Lowest energy at 3 flux quanta per cell in an oblique lattice with plane group p1

A spinless charge in the infinite plane has H = (−i∇ − A)² + V, with

V = −0.1 C₁ − 0.1 C₂ − 0.1 C₃
C₁ = cos x
C₂ = sin y
C₃ = cos(x + y)

The coordinates are the phases bᵢ·r of the cell's reciprocal basis, so ∇² = ∂x² + 0.5∂x∂y + 1.5∂y², with energies in units of ħ²b₁²/2m. Reciprocal vectors G = (h, j) have integer entries, and |G|² = h² + 0.5hj + 1.5j². Lengths are in units of 1/b₁. The field B = curl A is uniform, and B times the cell's area is 2π × 3. Bound the bottom E₀ of the spectrum.

Bounds are rounded outwards (lower ones down, upper ones up) unless marked ≈, and the factors exp(−X/2) and √(1 − exp(−X)) below are rounded up. Percentages come from the printed numbers.

The cell's area is 4π²/√1.4375, so B ≈ 0.5724602, and without V the Landau levels are (2n + 1)B. Term by term V ≥ −(0.1×1 + 0.1×1 + 0.1×1) = −0.3, and subdividing the cell proves V ≥ v = −0.26. Hence E₀ ≥ B + v ≥ 0.3124. By the diamagnetic inequality, E₀ is also at least its value with no field, which plane waves put above −0.0100. To mix the two, let K = (−i∇ − A)² ≥ B and write H = 0.9K + (0.1K + V). The bracket is at least the bottom of −0.1∇² + V, which plane waves put above −0.0858. So E₀ ≥ 0.9B − 0.0858 ≥ 0.4294, better than either.

Let P project on the lowest Landau level. It turns a wave exp(iG·r) into exp(−X/2) times a unitary, with X = |G|²/2B. These are the waves of V and V²:

wave | G² | sum of coefficients' sizes ≤ | X | exp(−X/2) ≤
C₁ | 1 | 1 | 0.8734 | 0.647
C₂ | 1.5 | 1 | 1.310 | 0.520
C₃ | 3 | 1 | 2.620 | 0.270
C₄ = sin x | 1 | 1 | 0.873 | 0.647
C₅ = cos y | 1.5 | 1 | 1.31 | 0.520
C₆ = sin(x − y) | 2 | 1 | 1.747 | 0.418
C₇ = sin(x + y) | 3 | 1 | 2.62 | 0.270
C₈ = cos 2x | 4 | 1 | 3.49 | 0.175
C₉ = cos 2y | 6 | 1 | 5.24 | 0.073
C₁₀ = cos(2x + y) | 6.5 | 1 | 5.68 | 0.059
C₁₁ = sin(x + 2y) | 8 | 1 | 6.99 | 0.031
C₁₂ = cos(2x + 2y) | 12 | 1 | 10.5 | 0.006

So ‖PVP‖ ≤ 0.1×0.647 + 0.1×0.52 + 0.1×0.27 = 0.1437. Each wave leaks out of the level with amplitude √(1 − exp(−X)), so the squared coupling to higher levels is at most (0.1×0.764 + 0.1×0.855 + 0.1×0.963)² ≤ 0.0667. It's also at most ‖PV²P‖, and
V² = 0.015 − 0.01 C₄ + 0.01 C₅ − 0.01 C₆ + 0.01 C₇ + 0.005 C₈ − 0.005 C₉ + 0.01 C₁₀ + 0.01 C₁₁ + 0.005 C₁₂
makes that at most 0.015 + 0.01×0.647 + 0.01×0.52 + 0.01×0.418 + 0.01×0.27 + 0.005×0.175 + 0.005×0.073 + 0.01×0.059 + 0.01×0.031 + 0.005×0.006 ≤ 0.0358. The two blocks of H are at least B − 0.1437 ≥ 0.42876 and 3B + v ≥ 1.45738. The 2×2 matrix with that diagonal and squared coupling 0.0358 gives E₀ ≥ 0.3950, which is no improvement. From above, the level's Gaussian state damps each wave by exp(−X). Centred at (0, 1/3)π, where C₁ ≈ 1.000, C₂ ≈ 0.866 and C₃ ≈ 0.500, it gives E₀ ≤ 0.5038.

The unitaries for (1, 0) and (0, 1) commute up to exp(±2πi × 1/3), so they reduce to 3×3 clock and shift matrices, times phases exp(iθ₁) and exp(iθ₂). Now let P keep N levels. At each θ, Ritz's method gives an upper bound. Any E < (2N + 1)B + v is a lower one if no eigenvalue falls below it on subtracting [PV²P − (PVP)²]/[(2N + 1)B + v − E] (Schur). The best state's energy is stationary in θ, so a grid of half-spacing δ misses it by at most ½Σ|V(G)|(|h| + |j|)²δ² ≈ 0.300δ², an allowance that the lower bounds include.

N | (2N + 1)B + v | E₀ ≥ | E₀ ≤ | width/(B − E₀) | allowance for θ | time
1 | 1.46 | 0.4774 | 0.4892 | 13% | 0.00011 | 0.2 s
2 | 2.60 | 0.4823 | 0.4863 | 4.5% | 0.00011 | 0.2 s
4 | 4.89 | 0.48336 | 0.48385 | 0.55% | 1.3×10⁻⁵ | 0.3 s
8 | 9.47 | 0.483427 | 0.483446 | 0.021% | 1.3×10⁻⁵ | 0.5 s
20 | 23.21 | 0.483427 | 0.483441 | 0.016% | 1.3×10⁻⁵ | 1.5 s

So 0.483427 ≤ E₀ ≤ 0.483441, and the lattice lowers the energy by between 0.089019 and 0.089034. The lowest level's upper bound alone finds 94% of the proved 0.089019. At other fields:

flux quanta | B | E₀ | B − E₀
0 | 0 | [−0.0100, −0.0099] | [0.0099, 0.0100]
2 | 0.38164 | [0.3112, 0.3116] | [0.0700, 0.0705]
3 | 0.5724602 | [0.483427, 0.483441] | [0.089019, 0.089034]
6 | 1.14492 | [1.0078, 1.0082] | [0.1367, 0.1372]